Classical Heisenberg spins on the two-sublattice honeycomb lattice, with J₁ and J₂′

The infinite two-sublattice honeycomb lattice consists of the integer points (x, y) with x − y ≡ 1 (type A) or 2 (type B) mod 3, with metric R² = x² + xy + y². Each site has a classical unit vector S in three dimensions, and H = Σ J Sᵢ·Sⱼ, counting each pair once, with couplings labelled by symmetry class.

class | R² | example | pairs per site
1 | 1 | (1,0) to (0,1), A–B | 3/2
2′ | 3 | (2,0) to (0,1), B–B | 3/2

Bound the ground-state energy per site, E₀, for (J₁, J₂′) = (5, 4), (4, 1), (−5, 1) and (−3, 1).

Decimal bounds are rounded outwards (lower ones down, upper ones up). Gaps come from the printed bounds.

The Luttinger–Tisza method relaxes |S| = 1 on every site to ⟨|S|²⟩ = 1 on average. The energy is then a quadratic form in Fourier modes, so E₀ ≥ min λ(k), where λ is the lowest eigenvalue of Λ = ½ Σ J e^(ik·r), summed over the separations r from one sublattice to another. Here k·r = ux + vy, and the sublattices are those of (1,0) and (0,1). The nonzero upper entries are
Λ₁₂ = (1/2)J₁(e^(iu) + e^(−iv) + e^(i(−u+v)))
Λ₂₂ = J₂′(cos(2u−v) + cos(u+v) + cos(u−2v))

Symmetric points of the zone, with some exact eigenvalues, are:
k₁ = (0°, 0°)
k₂ = (120°, 0°): −3J₂′/2, 0
k₃ = (120°, 60°)

For (5, 4), in terms of each class's mean C = ⟨Sᵢ·Sⱼ⟩, the energy per site is E = (15/2)C₁ + 6C₂′ ≥ −27/2. A squared sum of the spins a, b, c, … of a cluster is never negative, and averaging it over the cluster's symmetry images constrains these means. Brackets give the classes of its pairs. Elaborate squares can do better than simple ones, but are listed only where they match the best bound from λ.
On the centred triangle a (1,−1), b (1,0), c (2,0), d (0,1) [ab, bc, bd in class 1; ac, ad, cd in 2′], L₁ = ⟨|a + 2b + c + d|²⟩ = 7 + 12C₁ + 6C₂′ ≥ 0.
On the sites of L₁, ⟨|a + b + c + d|²⟩ = 4 + 6C₁ + 6C₂′, so L₂ = 2 + 3C₁ + 3C₂′ ≥ 0. So E + 19/4 = (1/4)L₁ + (3/2)L₂ ≥ 0.
In floating point, λ = −3.6047, −6, −5.2016 at the symmetric points. The least found is −6, at k₂. That is weaker than the bound so far. The eigenvector at (120°, 0°) would need |S|² = (0, 2) on the sublattices.
Lyons and Kaplan fix ⟨|S|²⟩ on each type of site, so a shift of Λ’s diagonal that sums to zero costs unit spins nothing. Adding −23/16 on A and 23/16 on B lifts the least λ to −4.5625, at every k sampled. A grid of N steps along each reciprocal period misses at most B(2π/N)²/8, where B sums bounds on Λ's second derivatives in those phases. With B = 58/3, the grid N = 512 (refined only where needed, in interval arithmetic) has the least λ = −4.5625, and so proves E₀ ≥ −4.5629, in 3 s.
Coplanar spins at azimuth k·r + φ on the site at r (one φ for each sublattice), with k = (180°, 22°), φ = (0°, −36.9°), all at polar angle 90° (as whenever none is given), have C = (−0.416509, −0.239780) and E ≤ −4.5624. So −4.5629 ≤ E₀ ≤ −4.5624. Relative to the size of the upper bound, the gaps were 196% (bonds), 4.1% (squares) and 0.011% (Lyons–Kaplan, all from the grid and rounding).

For (4, 1), E = 6C₁ + (3/2)C₂′ ≥ −15/2.
On the triangle a (1,0), b (2,0), c (0,1) [ab, ac in 1; bc in 2′], ⟨|2a + b + c|²⟩ = 6 + 8C₁ + 2C₂′, so L₃ = 3 + 4C₁ + C₂′ ≥ 0. So E + 9/2 = (3/2)L₃ ≥ 0.
Here λ = −4.6847, −3/2, −2.5616 at the symmetric points. The least found is −4.6847, at k₁. That is weaker than the bound so far. The eigenvector at (0°, 0°) would need |S|² = (1.24, 0.76) on the sublattices.
Adding 3/2 on A and −3/2 on B lifts the least λ to −9/2, at k₁.
Collinear spins with k = (0°, 0°), φ = (0°, 180°) have C = (−1, 1) and E = −9/2. So E₀ = −9/2. The gaps were 67% (bonds) and 0 (squares).

For (−5, 1), E = −(15/2)C₁ + (3/2)C₂′ ≥ −9.
On the sites of L₃, ⟨|2a − b − c|²⟩ = 6 − 8C₁ + 2C₂′, so L₄ = 3 − 4C₁ + C₂′ ≥ 0. So E + 6 = (3/2)L₄ + (3/2)(1 − C₁) ≥ 0.
Here λ = −6.1485, −3/2, −3.0495 at the symmetric points. The least found is −6.1485, at k₁. That is weaker than the bound so far. The eigenvector at (0°, 0°) would need |S|² = (1.20, 0.80) on the sublattices.
Adding 3/2 on A and −3/2 on B lifts the least λ to −6, at k₁.
Collinear spins with k = (0°, 0°), φ = (0°, 0°) have C = (1, 1) and E = −6. So E₀ = −6. The gaps were 50% (bonds) and 0 (squares).

For (−3, 1), E = −(9/2)C₁ + (3/2)C₂′ ≥ −6.
On the sites of L₁, ⟨|3b − a − c − d|²⟩ = 12 − 18C₁ + 6C₂′, so L₅ = 2 − 3C₁ + C₂′ ≥ 0. So E + 3 = (3/2)L₅ ≥ 0.
Here λ = −3.2434, −3/2, −2.0811 at the symmetric points. The least found is −3.2434, at k₁. That is weaker than the bound so far. The eigenvector at (0°, 0°) would need |S|² = (1.32, 0.68) on the sublattices.
Adding 3/2 on A and −3/2 on B lifts the least λ to −3, at every k sampled.
Collinear spins with k = (120°, −120°), φ = (0°, −120°) have C = (1, 1) and E = −3. So E₀ = −3. The gaps were 100% (bonds) and 0 (squares).